Ground-state bootstrap of two coupled Kerr oscillators with one- and two-photon driving

Bosonic modes a and b have, with no cut-off on the number of quanta,
  H = a†²a² + 2a†a + 2(a†² + a²) + 0.5b†²b² + b†b − 2(b† + b) − 0.5(a†b + b†a).
Bound its lowest eigenvalue E₀ on both sides.

Bounds, including derived ones, are rounded outwards (lower ones down, upper ones up). Widths and growth factors come from the printed numbers, and keep two significant digits.

Means are taken in a ground state, averaged over complex conjugation, so they are real. The equations of motion are
  [a, H] = 2a†a² + 4a† + 2a − 0.5b
  [b, H] = b†b² − 0.5a + b − 2
Stationarity, ⟨[O, H]⟩ = 0, gives
  O = a: 2⟨a†a²⟩ + 6⟨a⟩ − 0.5⟨b⟩ = 0
  O = b: ⟨b†b²⟩ − 0.5⟨a⟩ + ⟨b⟩ − 2 = 0
  O = a²: 4⟨a†a³⟩ + 6⟨a²⟩ + 8⟨a†a⟩ − ⟨ab⟩ + 4 = 0
  O = a†b: −2⟨a†b†a²⟩ + ⟨b†²ab⟩ − 0.5⟨a†a⟩ − 4⟨ab⟩ − ⟨b†a⟩ + 0.5⟨b†b⟩ − 2⟨a⟩ = 0
  O = ab: 2⟨a†a²b⟩ + ⟨b†ab²⟩ − 0.5⟨a²⟩ + 3⟨ab⟩ + 4⟨b†a⟩ − 0.5⟨b²⟩ − 2⟨a⟩ = 0
No operator lowers the ground energy, so ⟨O†[H, O]⟩ ≥ 0:
  O = a: −2⟨a†²a²⟩ − 4⟨a²⟩ − 2⟨a†a⟩ + 0.5⟨b†a⟩ ≥ 0
  O = a†: 2⟨a†²a²⟩ + 4⟨a²⟩ + 6⟨a†a⟩ − 0.5⟨b†a⟩ + 2 ≥ 0
  O = b: −⟨b†²b²⟩ + 0.5⟨b†a⟩ − ⟨b†b⟩ + 2⟨b⟩ ≥ 0
  O = b†: ⟨b†²b²⟩ − 0.5⟨b†a⟩ + 3⟨b†b⟩ − 2⟨b⟩ + 1 ≥ 0
  O = a†a: −8⟨a²⟩ + 0.5⟨b†a⟩ ≥ 0
  O = a†b: 2⟨a†²b†a²b⟩ − ⟨a†b†²ab²⟩ + 0.5⟨a†b†a²⟩ + 4⟨b†a²b⟩ + 5⟨a†b†ab⟩ − 0.5⟨b†²ab⟩ − ⟨b†²b²⟩ + 2⟨a†ab⟩ + 0.5⟨b†a⟩ + ⟨b†b⟩ + 2⟨b⟩ ≥ 0

For a short certificate, H equals −4.58 + v†Gv, where the positive pivots of G's Gaussian elimination show that it is a sum of squares:
  v = (a², b†b, b, a, b†, a†, 1), G = [1, 0, 0, 0, 0, 0, 1.145; 0, 0.5, 0.328, −0.0661, −0.328, 0.0661, −0.5899; 0, 0.328, 1.4031, −0.5297, 0, −0.115, −1.752; 0, −0.0661, −0.5297, 1.4588, 0.115, 0.855, 0.1846; 0, −0.328, 0, 0.115, 0.2767, 0.0297, 0.08; 0, 0.0661, −0.115, 0.855, 0.0297, 0.5412, −0.1846; 1.145, −0.5899, −1.752, 0.1846, 0.08, −0.1846, 3.7621], pivots ≈ 1.0, 0.50, 1.2, 1.3, 0.0022, 0.0011, 0.021
So E₀ ≥ −4.58.

By themselves, squares O†O with O above degree 2 add nothing, since their leading terms can't cancel. They count in the rows that impose both ⟨O†O⟩ ≥ 0 and ⟨O†[H, O]⟩ ≥ 0. The table has the least and greatest ⟨H⟩ that the constraints allow, for all O up to a degree, from exactly checked semidefinite duals. The width between them is relative to 0.638, the best upper bound's gain over the best coherent state, whose energy is about −3.658.

constraints | free moments | lower | upper | width | seconds
squares only | 37 | −4.488 | none | — | 0.05
both, degree 2 | 51 | −4.488 | −3.879 | 0.95 | 0.2
both, degree 3 | 120 | −4.29691 | −4.228 | 0.11 | 3
both, degree 4 | 228 | −4.296163630 | −4.2961624 | 1.9×10⁻⁶ | 31

A trial state with 30 oscillator states a mode gives E₀ ≤ −4.296163584. With constraints left out at degree 3, each bound's distance from the opposite end of the best interval, [−4.296163630, −4.296163584], grows by the factor in brackets:

restriction | lower | upper
O above degree 2 only annihilates | −4.440 (×190) | −4.023 (×4.0)
O above degree 2 has at most one creation operator | −4.2984 (×3.0) | −4.099 (×2.9)
no O above degree 2 mixes modes | −4.2981 (×2.6) | −4.168 (×1.9)
⟨O†[H, O]⟩ ≥ 0 only to degree 2, stationarity kept | −4.29700 (×1.1) | −4.181 (×1.7)
⟨O†O⟩ only to degree 2 | −4.323 (×36) | −4.146 (×2.2)

With ⟨H⟩ at most the trial state's energy, the constraints bound other means, beside uncertified values.

mean of | certified at degree 3 | an optimum with squares only
a†a | [0.6656, 0.6710] | 0.76
b†b | [1.14028, 1.14045] | 1.14
a†²a² | [1.0002, 1.0057] | 1.28
a† + a | [0.17483, 0.17524] | 0.17
a†² + a² | [−1.9375, −1.9296] | −2.25
a†b + b†a | [0.4648, 0.4677] | 0.51
a†b† + ab | [−0.1904, −0.1872] | −0.27
a†b†ab | [0.7488, 0.7550] | 0.89

The best coherent state, rounded to a = 0.1 − i and b = 1 − 0.3i, gives E₀ ≤ −3.635. The ratio ⟨a†²a²⟩/⟨a†a⟩² is in [2.221, 2.271], so the quanta are bunched. The variance of a + a† is in [0.362, 0.382], below the vacuum's 1. The covariance of a†a and b†b is negative, in [−0.017, −0.003].